Positive kernels for the spin-½ chain with Heisenberg couplings 3/(4r² − 1) and short-range Heisenberg bonds

Each site n ∈ ℤ has a spin Sₙ of length ½ (ħ = 1), and

H = Σₙ Σᵣ J(r) Sₙ·Sₙ₊ᵣ + Σₙ [−0.25 Sₙ·Sₙ₊₁],

with J(r) = 3/(4r² − 1) for every r ≥ 1. Bound the ground-state energy per site, e, with no cut-off on the range.

Bounds are rounded outwards (lower ones down, upper ones up), and each term of a lower bound, such as the self-energy, is rounded down. Gaps and percentages come from the printed numbers.

For a block of ℓ adjacent spins with total spin T, let Q(ℓ) = T² ≥ 0. Summed over positions, it holds each pair at distance r < ℓ with weight 2(ℓ − r), and each Sₙ² with weight ℓ. Since J = 1, 1/5, 3/35, 1/21, 1/33, 3/143, … is convex, the numbers a(ℓ) = [J(ℓ − 1) − 2J(ℓ) + J(ℓ + 1)]/2 are positive: a(4) = 4/385, a(5) = 4/1001, a(6) = 4/2145, a(7) ≈ 0.000987, …. Per site, the sum of a(ℓ)Q(ℓ) over ℓ ≥ 4 is ½G(0) Sₙ² + Σᵣ G(r) Sₙ·Sₙ₊ᵣ, where G equals J for r ≥ 3 and continues inwards along a straight line, G(2) = 13/105, G(1) = 17/105 and G(0) = 1/5. G is called a positive kernel because this operator is nonnegative. Odd blocks have half-integer spin and Q ≥ 3/4, so it is even at least (3/4)[a(5) + a(7) + …] ≥ 0.0042.

Taking that operator out of H leaves J − G = 88/105 at r = 1 and 8/105 at r = 2, the short-range terms, and the self-energy −(1/10) Sₙ² = −3/40. Apart from that constant, this is the sum of the translates of

K = (247/840) (S₁·S₂ + S₂·S₃) + (8/105) S₁·S₃,

and so at least K's lowest level per site. The sectors of K begin at −0.275 for total spin ½ (2 multiplets) and 93/560 ≈ 0.166 for 3/2 (1). So e ≥ −0.275 − 0.075 + 0.0042 = −0.3458.

A matrix-product state of bond dimension 24, with blocks of over 49 spins bounded piecewise by Cauchy–Schwarz, gives e ≤ −0.3064. It has ⟨Q(4)⟩ = 0.76, ⟨Q(5)⟩ = 0.87, ⟨Q(6)⟩ = 0.83, ⟨Q(7)⟩ = 0.91 and ⟨Q(12)⟩ = 0.95. Its Σ a(ℓ)[⟨Q(ℓ)⟩ − min Q(ℓ)] over 4 ≤ ℓ ≤ 49 is 0.011, which is 28% of the gap from −0.3064 down to −0.3458.

Using only blocks with ℓ ≥ 6 gives G(0), …, G(4) ≈ 0.0769, 0.0676, 0.0583, 0.04895, 0.0396, so J − G ≈ 0.9324, 0.1417, 0.0368, 0.0080. Sharing each remaining term unevenly among its copies on five spins gives

K = 0.14 S₁·S₂ + 0.2012 S₂·S₃ + 0.2012 S₃·S₄ + 0.14 S₄·S₅ + 0.06 S₁·S₃ + 0.0217 S₂·S₄ + 0.06 S₃·S₅ + 0.0184 S₁·S₄ + 0.0184 S₂·S₅ + 0.008 S₁·S₅.

The sectors of K begin at −0.2969 for total spin ½, −0.152 for 3/2 and 8689/40000 ≈ 0.217 for 5/2. So e ≥ −0.2969 − 0.0289 (self-energy) + 0.0012 (odd blocks) − 0.0001 (rounding of the couplings) = −0.3247.

Below, couplings that fit in a cluster are bounded by minimizing over density matrices with equal left and right marginals. The longer ones are each set to their least value, −0.75 J(r), or absorbed in a kernel that equals J at those distances. It is the straight line, or an optimized one that may hold any squares of weighted sums of 25 adjacent spins and reweight the odd blocks. A gap is the distance to −0.3064 as a fraction of |e| ≈ 0.3064.

spins | ΣJ beyond the cluster | bond by bond | gap | straight line | gap | optimized | gap | its time
3 | 0.30 | −0.55001 | 80% | −0.3458 | 13% | −0.345 | 13% | 0.07 s
4 | 0.21 | −0.529 | 73% | −0.3458 | 13% | −0.345 | 13% | 0.08 s
5 | 0.17 | −0.445 | 45% | −0.3241 | 5.8% | −0.324 | 5.7% | 0.09 s
6 | 0.14 | −0.436 | 42% | −0.3241 | 5.8% | −0.324 | 5.7% | 0.2 s
7 | 0.12 | −0.401 | 31% | −0.3164 | 3.3% | −0.3162 | 3.2% | 0.5 s
8 | 0.10 | −0.397 | 30% | −0.3164 | 3.3% | −0.3162 | 3.2% | 0.3 s
9 | 0.088 | −0.378 | 23% | −0.3129 | 2.1% | −0.3127 | 2.1% | 0.7 s
10 | 0.079 | −0.376 | 23% | −0.3129 | 2.1% | −0.3127 | 2.1% | 6 s

Altogether −0.3127 ≤ e ≤ −0.3064. The lower bound comes from the table's optimized entry for nine spins, by a separate certificate that is not printed. On ten spins the optimized kernel leaves a gap of 0.0063, 11 times smaller than the 0.0696 from bounding far bonds one by one. The kernels there, and the uncertified means of Sₙ·Sₙ₊ᵣ, are:

r | J | straight-line G | optimized G | mean with the optimized G | in the trial state
0 | – | 0.0206 | 0.0262 | – | –
1 | 1.0 | 0.0193 | 0.0252 | −0.451 | −0.442
2 | 0.20 | 0.0180 | 0.0240 | 0.178 | 0.168
3 | 0.086 | 0.0167 | 0.0224 | −0.155 | −0.131
4 | 0.048 | 0.0154 | 0.0204 | 0.114 | 0.087
5 | 0.030 | 0.0141 | 0.0182 | −0.123 | −0.076
6 | 0.021 | 0.0127 | 0.0159 | 0.114 | 0.059
7 | 0.015 | 0.0114 | 0.0137 | −0.155 | −0.054
8 | 0.012 | 0.0101 | 0.0115 | 0.178 | 0.045
9 | 0.0093 | 0.0088 | 0.0095 | −0.451 | −0.041